Temple and Schur bounds for Cu₃Ni as a centred triangle

Site 1 is Ni²⁺ (s = 1); sites 2, 3, 4 are Cu²⁺ (s = 1/2). H = Σ J Sᵢ·Sⱼ over 6 bonds (model values, cm⁻¹):
J = 100 on 2–3, 2–4
J = 90 on 3–4
J = 24 on 1–4
J = 20 on 1–2, 1–3
Bound E(S), the lowest energy of total spin S, and find the ground state's spin.

Bounds are rounded outwards (lower ones down, upper ones up), and the squared elements w and the terms of Schur's sum are rounded up. Errors and differences come from the printed numbers.

With S(…) summing spins, H is H₀ = 90 S₃·S₄ + 100 S₂·S(3,4) + 20 S₁·S(2,3,4) plus V = 4 S₁·S₄. If S(3,4) and S(2,3,4) have spins a and b, H₀ has Kambe's levels ε = −5 a(a+1) + 40 b(b+1) + 10 S(S+1) − 125. Also 4 S₁·S₄ ≥ −4×(1/2)×(1 + 1) = −4.

By Weyl, a sector's nth level is at least its nth ε − 4; ρ is this bound for n = 2. Its first Kambe state has ⟨H⟩ = η ≥ E, where each bond of V adds J × projection factors × the dot product of the groups it joins. V's squared elements w to other states follow from 6j symbols, and only nonzero ones are listed. Temple gives E ≥ η − Σw/(ρ − η) if η < ρ. The Schur complement gives E ≥ L if L < ρ and Σ w/(ε − 4 − L) ≤ η − L.

S = 1/2, 3 multiplets: (a, b) = (1, 1/2) at ε = −97.5, (0, 1/2) at −87.5, (1, 3/2) at 22.5.
  η = −97.5 + 4×(2/3)×(−1) = −601/6, between −100.1667 and −100.1666, and ρ = −91.5.
  To (0, 1/2) at −87.5: w = 4²×1/3 < 5.334
  To (1, 3/2) at 22.5: w = 4²×1/18 < 0.8889
  Temple: E ≥ −100.1667 − 6.2229/8.6666 ≥ −100.885.
  Schur: L = −100.751 works, as 5.334/9.251 + 0.8889/119.251 ≤ 0.5766 + 0.0075 = 0.5841 ≤ 0.5843.

S = 3/2, 3 multiplets: (a, b) = (1, 1/2) at ε = −67.5, (0, 1/2) at −57.5, (1, 3/2) at 52.5.
  η = −67.5 + 4×(2/3)×(1/2) = −397/6, between −66.1667 and −66.1666, and ρ = −61.5.
  To (0, 1/2) at −57.5: w = 4²×1/12 < 1.334
  To (1, 3/2) at 52.5: w = 4²×5/36 < 2.223
  Temple: E ≥ −66.1667 − 3.557/4.6666 ≥ −66.929.
  Schur: L = −66.456 works, as 1.334/4.956 + 2.223/114.956 ≤ 0.2692 + 0.0194 = 0.2886 ≤ 0.2893.

Diagonalization certifies −100.57806 ≤ E(1/2) ≤ −100.57805. Errors from that upper end, relative to η − E ≈ −100.1666 + 100.57805 = 0.41145, with Schur and Ritz keeping the lowest Kambe states exactly:
  Weyl: ≥ −101.5 (224%)
  Temple: ≥ −100.885 (75%)
  1 state: ≥ −100.751 (42%), ≤ −100.1666 (100%)
  2 states: ≥ −100.57808 (<0.01%), ≤ −100.5745 (0.86%)
Second-order perturbation theory, −100.1666 − 5.334/10 − 0.8889/120 ≈ −100.707, is too low by 31% of η − E.

For other spins Weyl gives E(5/2) ≥ 98.5 from (1, 3/2). So S = 1/2 is lowest, by between −66.456 + 100.57805 = 34.12205 and −66.1666 + 100.57806 = 34.41146 cm⁻¹.